Is there a gap in a four-state chain with the moves 02 ↔ 11 and 23 ↔ 32?

Each site of an infinite chain has the states |0⟩, |1⟩, |2⟩, |3⟩, and H = Σhᵢ, where hᵢ acts on 2 consecutive sites as 2P₁ + 2P₂ + (1/2)P₃, with orthogonal projectors on
P₁: |02⟩ − 2|11⟩
P₂: 2|23⟩ + |32⟩
P₃: |33⟩
Bound Δ, the infimum of the positive spectrum over all finite defects and domain walls between zero-energy states.

All bounds are rounded outwards (lower ones down, upper ones up). The percentage width comes from the printed bounds, as does the percentage after “at least”, which is rounded down.

The moves conserve the counts N(1) + 2N(2) and N(3). Up to period 3, the repeating patterns on which no term acts are 0, 2, 01, 03, 12, 13, 001, 003, 012, 013, 031 and 122.

Upper bounds. H maps a finite defect in such patterns only to other shapes and positions of it, and any positive level among these is at least Δ. A search of hundreds of defects for low levels gave these examples:
- …000 1233 000…, …000 1323 000… and …000 1332 000… form a closed class, which stays in place. On it 10H = [[21,8,0], [8,20,8], [0,8,9]]. Here the lowest level is at most 0.3848, a root of 100x³ − 500x² + 661x − 186.
- …000 213 000…, …000 1113 000…, …000 1023 000… and …000 1032 000… form a closed class, which stays in place. On it 5H = [[2,−4,0,0], [−4,16,−4,0], [0,−4,10,4], [0,0,4,2]]. Here there is 1 zero mode, and the next level is (10 − 4√5)/5 ≤ 0.2112.
- …000 20210 222… belongs to a closed class of 21 shapes, which stays in place. Here there is 1 zero mode, and the next level is at most 0.1905.

On 3 sites, h₁+h₂ splits the strings on which it acts into connected classes:
002 011 (and 7 more with this spectrum): [[2,−4], [−4,8]]/5, eigenvalues 0, 2
021 102 111: [[2,0,−4], [0,2,−4], [−4,−4,16]]/5, eigenvalues 0, 2/5, 18/5
023 032 113 (and 1 more with this spectrum): [[10,4,−4], [4,2,0], [−4,0,8]]/5, eigenvalues 0, 6/5, 14/5
033 (and 3 more with this spectrum): 1/2
233 323 332: [[21,8,0], [8,20,8], [0,8,9]]/10, characteristic polynomial 100x³ − 500x² + 661x − 186, eigenvalues 0.385, 1.61, 3.01
333: 1

Lower bounds. Let εₘ be the least nonzero level of m consecutive terms with open ends. Terms more than 1 apart commute, so their products are ≥ 0, and ‖h‖ ≤ 2. Squaring the block and adding its translates, as Knabe did, then gives Δ ≥ (mεₘ − 2)/(m − 1), which no length below makes positive. More flexibly, a semidefinite program makes Σᵢⱼhᵢhⱼ/(m − |i − j|) − γΣhᵢ/m + Y⊗1 − 1⊗Y ≥ 0 on the block, where Y acts on the excited states of m − 1 terms, within each class of strings that they connect. Over all translates Y cancels and only distant products are missing, so H² ≥ γH and Δ ≥ γ.
m | largest matrix | εₘ ≥ | in the class of | unknowns in Y | γ | seconds
2 | 3 | 0.3847 | 233 | 3 | fails (≈ −1.2) | 0.02
3 | 6 | 0.2111 | 0213 | 28 | fails (≈ −0.075) | 0.05
4 | 10 | 0.2111 | 00213 | 192 | 0.115 | 1
5 | 20 | 0.2009 | 020213 | 1171 | 0.119 | 7

What mattered at m = 5. Each version of that inequality is limited by a worst block state (uncertified), whose products at distance 0, 1, … add up to about the best γ, in units of its energy. With Y = 0 it has 13, 27, 33, 23, 4% of its energy on successive terms (averaged over degenerate states), whereas Y forces equal shares.
version | % of its energy in the leading parts of h | products by distance | γ
Y = 0 | P₁: 90, P₂: 10 | 2.000, −2.236, ≈0, ≈0, ≈0 | none
no products beyond distance 1 | P₁: 100 | 2.000, −2.381 | none
full | P₁: 100 | 2.000, −2.139, 0.258, ≈0, ≈0 | 0.119

So 0.119 ≤ Δ ≤ 0.1905, a width of 38% of the upper bound. The level ε₅ exceeds Δ by at least 5.4%.